Two-sided bounds for a Dirac particle in the cut-off Coulomb potential

In the continuum in three dimensions (ħ = c = 1, unit mass), the radial Dirac equations are G′ + κG/r = (1 + E − V)F and F′ − κF/r = (1 − E + V)G, with V = −2/(r + 10). Bound the lowest level above −1 for κ = −1 (1s1/2), κ = −2 (2p3/2) and κ = 1 (2p1/2). Errors are relative to the binding energy 1 − E.

Bounds are rounded outwards (lower ones down, upper ones up). Errors come from the printed numbers.

Eliminating F shows that Q = ∫[(G′ + κG/r)²/(1 + E − V) + (1 − E + V)G²] dr vanishes on an eigenfunction. Its denominator is positive for E > −1, as V ≤ 0. Completing the square with any guess y(r) for −F/G gives Q ≥ ∫(1 + y²)(L − E)G² dr, where L = V + (1 − y² + y′ − 2κy/r)/(1 + y²). So E ≥ inf L. Since Q falls as E rises, any G with Q < 0 at a trial energy under 1 puts a level below it (Talman's minimax). Averages are taken in G². From a simple start, and with coefficients from convex optimization, each step adds the term that does best and can be rounded and proved in interval arithmetic, with near ties going to the shorter formula. A few of the others, picked by rank, are compared with it, using unrounded and uncertified optima. The tables give L at a few radii, the lower bound's error, and the time to round and prove it. Errors are measured from the middle of a validated node count's interval.

Take κ = −1 (1s1/2).
1. With y = 0.1, L = V + (0.99 + 0.2/r)/1.01 ≥ 0.886, tightest at r ≈ 4.6.
2. Adding e^(−0.2r) removes 93% of the error. That gain would be 99% as large with r/√(100 + r²) and 56% with r/(2 + r). With y = 0.144 − 0.141e^(−0.2r), y′ + 2y/r = 0.288/r + 0.0282(r − 10)e^(−0.2r)/r and L ≥ 0.89644, tightest at r ≈ 1.4 and 6.6.
3. Adding r/(100 + r²) removes 81% of the error. That gain would be 98% as large with r e^(−0.1r) and 8.2% with r/(2 + r). With y = 0.204 − 0.2039e^(−0.2r) − 0.886r/(100 + r²), y′ + 2y/r = 0.408/r + 0.04078(r − 10)e^(−0.2r)/r − 0.886(300 + r²)/(100 + r²)² and L ≥ 0.89705, tightest at r ≈ 5.6 and 12.
4. Adding r e^(−0.1r) removes 84% of the error. That gain would be 91% as large with 1/(10 + r) and 75% with r/(5 + r). With y = 0.208 − 0.2056e^(−0.2r) − 0.424r/(100 + r²) − 0.007341r e^(−0.1r), y′ + 2y/r = 0.416/r + 0.04112(r − 10)e^(−0.2r)/r − 0.424(300 + r²)/(100 + r²)² + 0.0007341(r − 30)e^(−0.1r) and L ≥ 0.89717, tightest at r ≈ 2.0, 5.8 and 12.
A node count gives 0.8971924 < E < 0.8971925.
step | L(1) | L(3.4) | L(6.1) | L(9.8) | L(20) | error | time
1 | 0.996 | 0.889 | 0.888 | 0.899 | 0.923 | 11% | 10 ms
2 | 0.89669 | 0.89694 | 0.89649 | 0.89750 | 0.9085 | 0.73% | 0.1 s
3 | 0.89788 | 0.89735 | 0.89706 | 0.89709 | 0.89824 | 0.14% | 0.2 s
4 | 0.897684 | 0.897196 | 0.897170 | 0.897177 | 0.897291 | 0.022% | 0.3 s
G = r e^(−0.21r) has ⟨V⟩ ≈ −0.122764 and ⟨0.21²/(1.8991 − V)⟩ ≈ 0.021815, whose sum is below −0.1009, so E ≤ 0.8991 (1.9%). G = r e^(−0.304√(r² + 36)) has ⟨V⟩ ≈ −0.12524871 and ⟨(0.304r/√(36 + r²))²/(1.897217 − V)⟩ ≈ 0.02246470, whose sum is below −0.102783, so E ≤ 0.897217 (0.024%). The Schrödinger equation gives about 0.897320, rest mass included, which these bounds exclude even without the node count.

Take κ = −2 (2p3/2).
1. With y = 0.11, L = V + (0.9879 + 0.44/r)/1.0121 ≥ 0.9191, tightest at r ≈ 8.7.
2. Adding e^(−0.1r) removes 96% of the error. That gain would be 96% as large with r/(10 + r). With y = 0.157 − 0.13e^(−0.1r), y′ + 4y/r = 0.628/r + 0.013(r − 40)e^(−0.1r)/r and L ≥ 0.92417, tightest at r ≈ 6.6 and 17.
3. Adding 1/(5 + r) removes 75% of the error. That gain would be 92% as large with r e^(−0.2r). With y = 0.1664 − 0.075e^(−0.1r) − 0.456/(5 + r), y′ + 4y/r = 0.6656/r + (0.0075 − 0.3/r)e^(−0.1r) − 0.456(20 + 3r)/(r(5 + r)²) and L ≥ 0.924342, tightest at r ≈ 12.
A node count gives 0.9243992 < E < 0.9243993.
step | L(3) | L(6.6) | L(10) | L(15) | L(20) | error | time
1 | 0.9672 | 0.9215 | 0.9196 | 0.9251 | 0.9312 | 7.0% | 10 ms
2 | 0.92904 | 0.92418 | 0.92432 | 0.92420 | 0.92428 | 0.30% | 0.1 s
3 | 0.924595 | 0.924361 | 0.924358 | 0.924384 | 0.924750 | 0.076% | 0.1 s
G = r² e^(−0.22r) has ⟨V⟩ ≈ −0.0986715 and ⟨0.22²/(1.92525 − V)⟩ ≈ 0.0239169, whose sum is below −0.07475, so E ≤ 0.92525 (1.1%). G = r² e^(−0.287√(r² + 64)) has ⟨V⟩ ≈ −0.09999758 and ⟨(0.287r/√(64 + r²))²/(1.924412 − V)⟩ ≈ 0.02440907, whose sum is below −0.075588, so E ≤ 0.924412 (0.017%).

Take κ = 1 (2p1/2).
1. With y = −1.41/r + 0.1, y′ − 2y/r = 4.23/r² − 0.2/r and L ≥ 0.9181, tightest at r ≈ 8.4.
2. Adding 1/(5 + r) removes 97% of the error. That gain would be 99% as large with e^(−0.1r). With y = −1.27/r + 0.185 − 1.439/(5 + r), y′ − 2y/r = 3.81/r² − 0.37/r + 1.439(10 + 3r)/(r(5 + r)²) and L ≥ 0.92374, tightest at r ≈ 4.5 and 12.
3. Adding 1/(10 + r) removes 99% of the error. That gain would be 93% as large with r/√(400 + r²). With y = −1.409/r + 0.198856 − 0.2932/(5 + r) − 1.53361/(10 + r), y′ − 2y/r = 4.227/r² − 0.397712/r + 0.2932(10 + 3r)/(r(5 + r)²) + 1.53361(20 + 3r)/(r(10 + r)²) and L ≥ 0.9239169, tightest at r ≈ 11.
A node count gives 0.92391843 < E < 0.92391844.
step | L(3) | L(6.5) | L(10) | L(15) | L(20) | error | time
1 | 0.9601 | 0.9202 | 0.9189 | 0.9254 | 0.9322 | 7.6% | 80 ms
2 | 0.92497 | 0.92387 | 0.92377 | 0.92384 | 0.92428 | 0.23% | 0.2 s
3 | 0.9239270 | 0.9239180 | 0.9239170 | 0.9239174 | 0.9239180 | 0.0020% | 0.4 s
G = r² e^(−0.22r) has ⟨V⟩ ≈ −0.0986715 and ⟨(3/r − 0.22)²/(1.92475 − V)⟩ ≈ 0.0234195, whose sum is below −0.07525, so E ≤ 0.92475 (1.1%). G = r² e^(−0.29√(r² + 64)) has ⟨V⟩ ≈ −0.10036876 and ⟨(3/r − 0.29r/√(64 + r²))²/(1.92393 − V)⟩ ≈ 0.02429870, whose sum is below −0.07607, so E ≤ 0.92393 (0.015%).

Without the node counts, the best bounds above put E(−2) − E(−1) between 0.02712 and 0.02725, and E(1) − E(−2) between −0.000496 and −0.000412, which fixes the sign of this spin–orbit splitting.